Weighted clusters for the spin-1/2 J–Q model on the triangular kagome lattice with centred dodecagons, J = (1, 1, 1, 1), Q = 2

Spins 1/2 sit on the infinite triangular kagome lattice with centred dodecagons. Its 2D cell has ten sites (A, B1 to B3, C1 to C6), and C4(−1,1) is C4 shifted by (−1,1) cells. Each cell's 30 bonds form four symmetry classes:
class 1, J₁ = 1: B1–C1, B1–C2, B1–C3, B1–C4, B2–C1, B2–C4(−1,1), B2–C5, B2–C6(−1,1), B3–C2(0,−1), B3–C3, B3–C5(0,−1), B3–C6 (making a connected net)
class 2, J₂ = 1: C1–C2, C1–C5, C2–C5, C3–C4, C3–C6, C4–C6 (making triangles)
class 3, J₃ = 1: A–B1, A–B1(−1,0), A–B2, A–B2(0,−1), A–B3, A–B3(−1,1) (spokes, making a connected net)
class 4, J₄ = 1: A–C1, A–C2(−1,0), A–C3, A–C4(−1,0), A–C5(0,−1), A–C6(−1,1) (spokes, making six-arm stars)
H = Σ J Sᵢ·Sⱼ − Q Σ R counts each bond once, with Q = 2 and ħ = 1. Each cell has a term R on the rings A–B1(−1,0)–C2(−1,0)–B3(−1,1), A–B1(−1,0)–C4(−1,0)–B2(0,−1), A–B1–C1–B2, A–B1–C3–B3, A–B2(0,−1)–C5(0,−1)–B3 and A–B2–C6(−1,1)–B3(−1,1). On a ring 1–2–3–4, R = Π₁₂Π₃₄ + Π₁₄Π₂₃, with the singlet projector Πᵢⱼ = 1/4 − Sᵢ·Sⱼ. Bound the ground-state energy per site, e.

Bounds are rounded outwards (lower ones down, upper ones up). Unless stated otherwise, gaps and percentages come from the printed numbers.

Let c₁, c₂, c₃, c₄ be the means of ⟨S·S⟩ over each class and r that of ⟨R⟩ over the rings. Then e = 1.2 c₁ + 0.6 c₂ + 0.6 c₃ + 0.6 c₄ − 1.2 r. One bond has S·S = −3/4, 1/4 at total spin 0, 1, with levels −0.75, 0.25. R lies between 0 and 3/2. Term by term, e ≥ −3 × 0.75 − (3/5) × 3 = −4.0500.

Any state bounds e from above. These repeat a unit along the given cell vectors, perhaps with commuting or disjoint gates on top, so that interval arithmetic can evaluate them on the infinite lattice.
optimized unit | repeated by | e ≤
20 unentangled spins | (1,0) (1,−2) | −0.7595
one 10-site cluster | (1,0) (0,1) | −1.1260
one 10-site cluster joined by two 4-site gates | (1,0) (0,1) | −1.1288

For Anderson's cluster bound, spread one cell's total couplings, 12 for c₁, 6 for c₂, 6 for c₃, 6 for c₄ and −12 for r, over the matching terms in a cluster, to make an operator W. Averaged over its symmetry copies, ⟨W⟩ = 10e in the ground state, so e ≥ λ/10 for its lowest eigenvalue λ. The weights can be tuned, and other terms added with weights that cancel over equivalent places, since neither changes that average. These are six of 47 clusters tried with tuned weights, each the best trade-off of bound and simplicity in its size range, except III, picked as a weaker contrast:
I, a triangle with four of its 14 neighbours: A, B2, C1, C5, C2, B1, A(0,1)
II, a class-3 bond with seven of its 14 neighbours: A, B1, A(1,0), C1, C3, C2, C4, B2, B3
III, a class-2 triangle with its six neighbours: C1, C2, C5, B1, B2, B3(0,1), A, A(1,0), A(0,1)
IV, C1 with its five neighbours and five further sites: C1, A, C2, C5, B3(0,1), B1, B2, A(1,0), A(0,1), C3(0,1), C6(0,1)
V, a triangle with its seven neighbours and three further sites: B1, C1, C2, C5, A(0,1), B2, B3(0,1), A, A(1,0), C3, C4, B3, B2(1,−1)
VI, B1 with its six neighbours and eight further sites: B1, A, A(1,0), C1, C2, C3, C4, C5, C6, A(0,1), A(1,−1), B2, B3, B3(0,1), B2(1,−1)

The table has certified lower bounds on e, with the number of free weights in brackets. The gap is from a row's best bound to the best trial state's energy, relative to 0.9788, that state's depth below the infinite-temperature energy −0.15.
cluster | sites | bonds by class | equal weights | tuned weights | added pair terms | added four-site terms | gap | seconds
I | 7 | 4+3+3+2 | −2.4901 | −1.6720 (8) | −1.6580 (12) | −1.5833 (56) | 46% | 0.2
II | 9 | 6+2+4+4 | −2.2770 | −1.4751 (5) | −1.4557 (7) | −1.4327 (32) | 31% | 0.3
III | 9 | 6+3+6+3 | −1.5447 | none free | none free | none free | 42% | <0.1
IV | 11 | 8+4+6+5 | −1.5847 | −1.3982 (10) | −1.3811 (17) | −1.3498 (167) | 23% | 10
V | 13 | 10+4+8+5 | −1.6300 | −1.3704 (13) | −1.3570 (26) | not run | 23% | 2
VI | 15 | 12+6+10+6 | −1.4806 | −1.3654 (7) | −1.3462 (13) | not run | 22% | 10
On VI, tuned weights close 33% of the gap from −1.4806 and added pair terms 5.5%.

Number the sites of V from 1 to 13. Each row's terms share its weight evenly.
for | terms | equal weight | mean in a ground state of that W | tuned weight
c₁ | 1–2, 1–3 | 2.4 | −0.022 | 9.37
c₁ | 1–10, 1–11 | 2.4 | −0.206 | 9.76
c₁ | 2–6, 3–7 | 2.4 | −0.132 | −3.59
c₁ | 4–6, 4–7 | 2.4 | −0.451 | −0.19
c₁ | 10–12, 11–13 | 2.4 | −0.657 | −3.35
c₂ | 2–3 | 1.5 | −0.630 | 2.42
c₂ | 2–4, 3–4 | 3 | −0.035 | 1.72
c₂ | 10–11 | 1.5 | −0.022 | 1.86
c₃ | 1–8, 1–9 | 1.5 | −0.406 | 9.57
c₃ | 5–6, 5–7 | 1.5 | −0.443 | 0.02
c₃ | 6–8, 7–9 | 1.5 | −0.115 | −1.82
c₃ | 8–12, 9–13 | 1.5 | −0.268 | −1.77
c₄ | 2–8, 3–9 | 2.4 | −0.086 | 2.95
c₄ | 4–5 | 1.2 | 0.248 | 0.63
c₄ | 8–10, 9–11 | 2.4 | 0.182 | 2.42
r | 8–1–2–6, 9–1–3–7 | −4.8 | 0.467 | −6.2
r | 8–1–10–12, 9–1–11–13 | −4.8 | 1.046 | −4.88
r | 5–6–4–7 | −2.4 | 1.295 | −0.92
Equal weights let r be 0.467 on 8–1–2–6 but 1.295 on the equivalent 5–6–4–7. Tuning gives these two terms the weights −3.1 and −0.92, and both means become 0.691 in a mixture of the tuned W's lowest states. For total Sᶻ = 1/2, 3/2, 5/2, 7/2, 9/2, W's lowest levels are −13.7062, −13.7021, −13.3296, −12.1916, −10.8138, and no other sector goes below the least of them. With these rounded weights, interval Cholesky factorization proves W ≥ −13.7063, so e ≥ −1.3707. The table's −1.3704 comes from a separate certificate, with the weights tuned to seven decimals.

That optimum still tells apart operators that the lattice makes equivalent. Added terms equalize the sets (a), (b) and (c) in turn, each the best of up to four tried, using eight of the 13 further free weights.
set | added terms | mean just before its turn | weight
(a) | S·S on 2–5, 3–5 | 0.070 | −1.21
(a) | S·S on 2–9, 3–8 | 0.128 | 0.35
(a) | S·S on 4–8, 4–9 | −0.016 | −0.33
(a) | S·S on 8–11, 9–10 | 0.139 | 1.19
(b) | S·S on 1–4 | 0.057 | 1.06
(b) | S·S on 2–7, 3–6 | 0.030 | −0.97
(b) | S·S on 10–13, 11–12 | 0.030 | −0.09
(c) | S·S on 1–6, 1–7 | 0.071 | −0.2
(c) | S·S on 1–12, 1–13 | 0.079 | 0.46
(c) | S·S on 6–7 | 0.057 | −0.29
(c) | S·S on 12–13 | 0.070 | 0.03
The 18 earlier weights are now 8.89, 10.24, −3.03, −1.61, −2.49, 2.35, 1.8, 1.85, 9.09, −0.57, −1.48, −1.04, 3.25, 0.15, 2.6, −6.44, −3.95, −1.61. With this rounding, W ≥ −13.5774, so e ≥ −1.3578, a gain of 0.0129. With unrounded weights, the three steps bring 88%, 9% and 3% of the gain. The table's −1.3570 comes from a separate certificate, with all 26 free weights tuned to seven decimals.

The best lower bound is the table's entry for VI with added pair terms, whose certificate isn't printed. So −1.3462 ≤ e ≤ −1.1288, which is 0.3693 to 0.5867 below the unentangled state's −0.7595.
uncertified mean | optimum of cluster VI | best trial state | difference × coefficient in e
c₁ | −0.1765 | −0.1836 | −0.0085
c₂ | −0.1901 | −0.2471 | −0.0342
c₃ | −0.2803 | −0.1928 | 0.0525
c₄ | −0.0613 | 0.0599 | 0.0727
r | 0.6795 | 0.5672 | 0.1348
The last column adds up to 0.2173, which differs from cluster VI's gap of 0.2174 owing to rounding.

Retuning cluster V, without added terms, at other values of Q gives these bounds, beside some of its uncertified means:
Q | e ≥ | r
0.5 | −0.7688 | 0.61
1 | −0.9619 | 0.66
1.5 | −1.1642 | 0.68
2.5 | −1.5788 | 0.70
3 | −1.7890 | 0.70
4 | −2.2148 | 0.72
Used as a trial state at another Q, the original ground state has energy e + (−0.6 r)(Q − 2), which can't be below that row's bound. Since e ≤ −1.1288, Q = 4 gives r ≤ (−2.2148 + 1.1288)/(−1.2) ≤ 0.905 and Q = 0.5 gives r ≥ (−0.7688 + 1.1288)/0.9 ≥ 0.400.